A strict-correlation bound on the ground state of two dipoles hopping on 12 sites of a triangular lattice

A finite lattice model has two spin-polarized fermionic dipoles, at most one per site. Along two unit vectors at 60°, the sites are A (5,0), B (4,1), C (3,2), D (4,2), E (5,2), F (2,3), G (3,3), H (1,4), J (2,4), K (3,4), L (0,5), M (1,5):

       A
      B
     C D E
    F G
   H J K
  L M

The dipolar pair energy 200/r³ is rounded to w = 200, 38, 25, 11, 7, 5, 4, 3, 2, 2, 2 at squared distances r² = 1, 3, 4, 7, 9, 12, 13, 16, 19, 21, 25. An attraction −w to B (−290 on the site itself) gives the rounded site energies v = A −200, B −290, C −200, D −200, E −38, F −25, G −38, H −7, J −11, K −11, L −3, M −4. With n_i counting the particles on site i, the Hamiltonian is Ĥ = T + Σ v_i n_i + W, where W is the total repulsion and T hops with amplitude −t = −10 along the bonds AB, BC, BD, CD, CF, CG, DE, DG, FG, FH, FJ, GJ, GK, HJ, HL, HM, JK, JM, LM. E₀ is its lowest eigenvalue.

Bounds are rounded outwards (lower ones down, upper ones up). Gaps come from the printed numbers.

The pair energies are
    B   C   D   E   F   G   H   J   K   L   M
A 200  25  38  25   7  11   3   4   5   2   2
B     200 200  38  25  38   7  11  11   3   4
C         200  25 200 200  25  38  25   7  11
D             200  38 200  11  25  38   4   7
E                  11  38   5  11  25   2   4
F                     200 200 200  38  25  38
G                          38 200 200  11  25
H                             200  25 200 200
J                                 200  38 200
K                                      11  38
L                                         200

Upper bounds. Without hopping, the best configuration (list of occupied sites) is AC, with repulsion 25 and site energy −400, so E₀ ≤ −375. A trial vector from diagonalizing 66 states gives E₀ ≤ −385.52, with ⟨n⟩ = A 0.98, B 0.04, C 0.72, D 0.25, E 0.001, F 0.004, G 0.01, H 3×10⁻⁵, J 0.0001, K 6×10⁻⁵, L 4×10⁻⁷, M 2×10⁻⁶ (rounding makes them total 2.01). Gaps are relative to the 10.52 that hopping gains.

Lower bounds. For any potential u, Ĥ = (T + Σ (v_i + u_i) n_i) + (W − Σ u_i n_i). The first part describes free fermions, and is at least the sum of its lowest filled levels, which are rounded down here. The second is classical, and is at least its minimum over the 66 configurations.
1. Take u = 0. The filled levels sum to −293.50 − 209.61 = −503.11. The classical minimum is 2, at AL (tied with AM and EL). So E₀ ≥ −501.11 (gap 1099%).
2. Take u = −v, which leaves bare hopping. The filled levels sum to −37.94 − 25.36 = −63.30. The classical minimum is 25 − 400 = −375, at AC. So E₀ ≥ −438.30 (gap 502%).
3. Take the mean field of the trial occupations, Σ_{j≠i} w_ij ⟨n_j⟩, rounded and shifted: u = (28, 383, 77, 184, 86, 155, 199, 17, 33, 27, 0, 4). The filled levels sum to −172.39 − 125.32 = −297.71. The classical minimum is 38 − 582 = −544, at BG. So E₀ ≥ −841.71 (gap 4336%).
4. Maximize over u, which is Kohn–Sham theory with the strictly correlated functional, and round: u = (157, 279, 144, 157, 35, 22, 35, 4, 8, 8, 0, 1). The filled levels sum to −70.20 − 45.60 = −115.80. The classical minimum is 25 − 301 = −276, at AC (tied with 9 others). So E₀ ≥ −391.80 (gap 60%).

Before u is rounded, mixtures of the free ground states and of the classical minima share one density, A 0.89, B 0.11, C 0.65, D 0.24, E 0.01, F 0.03, G 0.06, H 0.003, J 0.01, K 0.003, L 0.0003, M 0.001 (uncertified; rounding makes them total 2.01). The determinant of the filled levels is itself a trial state, with energy at most −371.5, which is worse than not hopping at all. The gap of 6.28 has two sources: the trial vector lies 3.55 above step 4's sum of levels and 2.73 above its classical minimum. Seven of the vector's likeliest configurations are
configuration | repulsion W | Σu | W − Σu above its minimum | probability
AC | 25 | 301 | 0 | 0.706
AD | 38 | 314 | 0 | 0.246
AB | 200 | 436 | 40 | 0.020
BC | 200 | 423 | 53 | 0.010
AG | 11 | 192 | 95 | 0.0082
BD | 200 | 436 | 40 | 0.0044
AF | 7 | 179 | 104 | 0.0033

Changing the hopping, with u optimized anew and each gap relative to that hopping's gain:
t | E₀ ≥, with u = 0 | E₀ ≥, best u | E₀ ≤ | gap
5 | −493.8 | −379.62 | −377.90 | 59%
10 | −501.2 | −391.80 | −385.52 | 60%
50 | −612.2 | −567.11 | −535.71 | 20%
100 | −860.5 | −842.76 | −819.22 | 5.3%
300 | −2091.1 | −2075.49 | −2049.57 | 1.5%